Choosing moments to bound the energy of a six-site cluster with nine bonds in the attractive Hubbard model

The six sites have one orbital each, and the nine bonds are 1–2–3–4–5, 1–3, 1–5, 1–6, 2–6 and 3–6. The Hamiltonian is H = −t Σ hᵢⱼ + U Σ nᵢ↑nᵢ↓, where hᵢⱼ = Σσ (c†ᵢσ cⱼσ + h.c.) hops along a bond. Here t = −1 and U = −2, so energies are in units of |t|.

E₀ is the lowest energy of this finite lattice model with eight electrons. Which of 10 families of constraints raise a lower bound on it most cheaply?

Bounds are rounded outwards (lower ones down, upper ones up), and in the table of candidates, shares between 1.5% and 2% are rounded down. Unless stated otherwise, gaps and percentages come from the printed numbers.

The one-electron levels are −2, −1.236, −1, 0, 1 and 3.236, so eight free electrons close a shell below a gap of 1.000, at a total of −8.47. With the interaction, the best determinant found gives E₀ ≤ −13.91029, and a numerical eigenvector of spin 0 over 225 determinants gives E₀ ≤ −14.23729. Their difference, 0.32700, serves as the correlation energy.

A ground state makes the matrix ⟨A†B⟩ positive semidefinite for A, B in any list of operators, and has ⟨A†(Σnᵢ − 8)⟩ = 0, so the least ⟨H⟩ under these conditions is a lower bound. The first list has 1, cᵢσ, nᵢ, nᵢ↑nᵢ↓, cᵢ↑cᵢ↓, the spins Sᵢ and their adjoints. Averaging over spin rotations and the four permutations of the sites that preserve H leaves 52 unknown moments, and the bound is −16.47214, which up to rounding is the free value plus U for four pairs. No state has the optimal moments found. They make site 4 empty, single and double with probabilities p₀ = 0.450, p₁ = 0.000 and p₂ = 0.550, for which Cauchy–Schwarz limits √(⟨h₃₄⟩² + ⟨h₄₅⟩²) to √(8p₁)(√p₀ + √p₂) = 0.00, yet they have √(0.447² + 1.800²) = 1.85.

At site 2 the equations of motion are
  [c₂↑, H] = c₁↑ + c₃↑ + c₆↑ − 2n₂↓c₂↑,
  [n₂↓c₂↑, H] = −2n₂↓c₂↑ + (n₂↓c₁↑ − S⁻₂c₁↓ + c†₁↓c₂↑c₂↓) + (n₂↓c₃↑ − S⁻₂c₃↓ + c†₃↓c₂↑c₂↓) + (n₂↓c₆↑ − S⁻₂c₆↓ + c†₆↓c₂↑c₂↓).
They suggest some of these 10 candidates, each taken together with adjoints, spin-rotated images and i ↔ j:
- Hubbard operators: nᵢ↓cᵢ↑ on the 6 sites
- bond hops: c†ᵢσ cⱼσ′ on the 9 bonds
- bond pairs: cᵢσ cⱼσ′ on the 9 bonds
- charge-dressed electrons: nᵢcⱼ↑ on the 9 bonds
- pair-dressed holes: c†ⱼ↓cᵢ↑cᵢ↓ on the 9 bonds
- exchange operators: Sᵢ·Sⱼ on the 9 bonds
- spin twists: Sᵢ×Sⱼ on the 9 bonds
- distant charge dressings: nᵢcₖ↑ on the 6 pairs i, k two bonds apart
- three-site operators: the spin-½ parts of c†cc, one factor per site, on the 12 connected triples
- two-site density matrices: ρ ⪰ 0 on the 9 bonds

Each round tries every candidate left. The table gives the share of the remaining gap that it closes, and in brackets the moments that it adds. Of those that close at least 2% and a third of the round's largest share, the best per added moment is kept. A row ends when its family is kept. We stop after six rounds. Figures for sets whose bounds aren't printed use unrounded values.

candidate | round 1 | round 2 | round 3 | round 4 | round 5 | round 6
Hubbard operators | 94% (18) | 77% (6)
bond hops | 87% (80) | 59% (73) | 8% (73) | 22% (56) | 22% (44) | 1.6% (37)
bond pairs | 0% (47) | 0.1% (40) | 0% (40) | 0.1% (33) | 2% (33) | 5% (23)
charge-dressed electrons | 1.6% (71) | 1% (59) | 49% (75)
pair-dressed holes | 0% (65) | 27% (58) | 38% (80) | 70% (110) | 73% (129)
exchange operators | 0% (37) | 0% (37) | 0% (37) | 0% (37) | 0% (37) | 0% (37)
spin twists | 0% (12) | 1% (12) | 0% (12) | 0% (12) | 0% (12) | 0% (12)
distant charge dressings | 0% (39) | 0% (39) | 30% (47) | 34% (39)
three-site operators | 30% (368) | 28% (368) | 59% (441) | 95% (491) | 97% (521) | 98% (447)
two-site density matrices | 73% (12)

round | added | moments | largest block | seconds for the kept set | E₀ ≥ | gap/correlation energy
1 | two-site density matrices | 64 | 6 | 0.07 | −14.84271 | 185%
2 | Hubbard operators | 70 | 6 | 0.08 | −14.37408 | 42%
3 | charge-dressed electrons | 145 | 13 | 0.07 | −14.30761 | 22%
4 | distant charge dressings | 184 | 14 | 0.1 | −14.28404 | 14%
5 | pair-dressed holes | 313 | 21 | 0.2 | −14.25009 | 3.9%
6 | three-site operators | 760 | 45 | 1.6 | −14.23759 | 0.092%

The pair-dressed holes work together with the two-site density matrices: they raise the bound by under 0.001 in round 1, but by 0.163 in round 2. Once the two-site density matrices are in, the gain from Hubbard operators falls from 2.097 to 0.46863.

Here are some uncertified moments of the optima found, beside the symmetry-averaged trial state's.

moment | round 1 | round 2 | round 6 | trial state
⟨n₁⟩ | 1.419 | 1.462 | 1.511 | 1.512
⟨n₂⟩ | 1.384 | 1.424 | 1.417 | 1.417
⟨n₄⟩ | 1.197 | 1.114 | 1.072 | 1.072
⟨n₁↑n₁↓⟩ | 0.615 | 0.579 | 0.596 | 0.596
⟨n₂↑n₂↓⟩ | 0.562 | 0.555 | 0.538 | 0.538
⟨n₄↑n₄↓⟩ | 0.526 | 0.440 | 0.392 | 0.391
⟨h₁₂⟩ | −0.811 | −0.891 | −0.906 | −0.907
⟨h₁₃⟩ | −0.927 | −0.889 | −0.938 | −0.938
⟨h₁₅⟩ | −0.730 | −0.526 | −0.405 | −0.405
⟨h₂₆⟩ | −1.163 | −1.108 | −1.132 | −1.132
⟨h₄₅⟩ | −1.236 | −1.466 | −1.627 | −1.627

The mean occupations per one-electron orbital, each rounded on its own, are:

level | round 1 | round 2 | round 6 | trial state
−2.000 | 1.996 | 1.989 | 1.966 | 1.966
−1.236 | 1.977 | 1.981 | 1.984 | 1.984
−1.000 | 1.965 | 1.978 | 1.982 | 1.983
0.000 | 1.702 | 1.764 | 1.899 | 1.899
1.000 | 0.355 | 0.270 | 0.138 | 0.138
3.236 | 0.005 | 0.018 | 0.030 | 0.030

With the multipliers checked in interval arithmetic, the families kept give −14.23759 ≤ E₀ ≤ −14.23729. For other values of U, here is the bracket with the first list and Hubbard operators, and the share of it that one more family closes.

U | −8 | 1 | 2 | 4 | 8 | 16
E₀ ≤ | −34.744 | −5.842 | −3.354 | 1.322 | 10.048 | 26.646
E₀ ≥ | −35.174 | −5.900 | −3.548 | 0.864 | 9.324 | 25.740
bond hops | 1% | 22% | 29% | 28% | 24% | 23%
bond pairs | 0% | 0% | 6% | 14% | 12% | 8%
charge-dressed electrons | 49% | 57% | 52% | 44% | 43% | 47%
pair-dressed holes | 19% | 37% | 33% | 25% | 18% | 12%
exchange operators | 0% | 0% | 0% | 0% | 0% | 0%
spin twists | 0% | 0% | 0% | 0% | 0% | 0%
distant charge dressings | 12% | 22% | 18% | 16% | 15% | 11%
three-site operators | 19% | 60% | 49% | 41% | 37% | 33%
two-site density matrices | 4% | 6% | 16% | 27% | 41% | 56%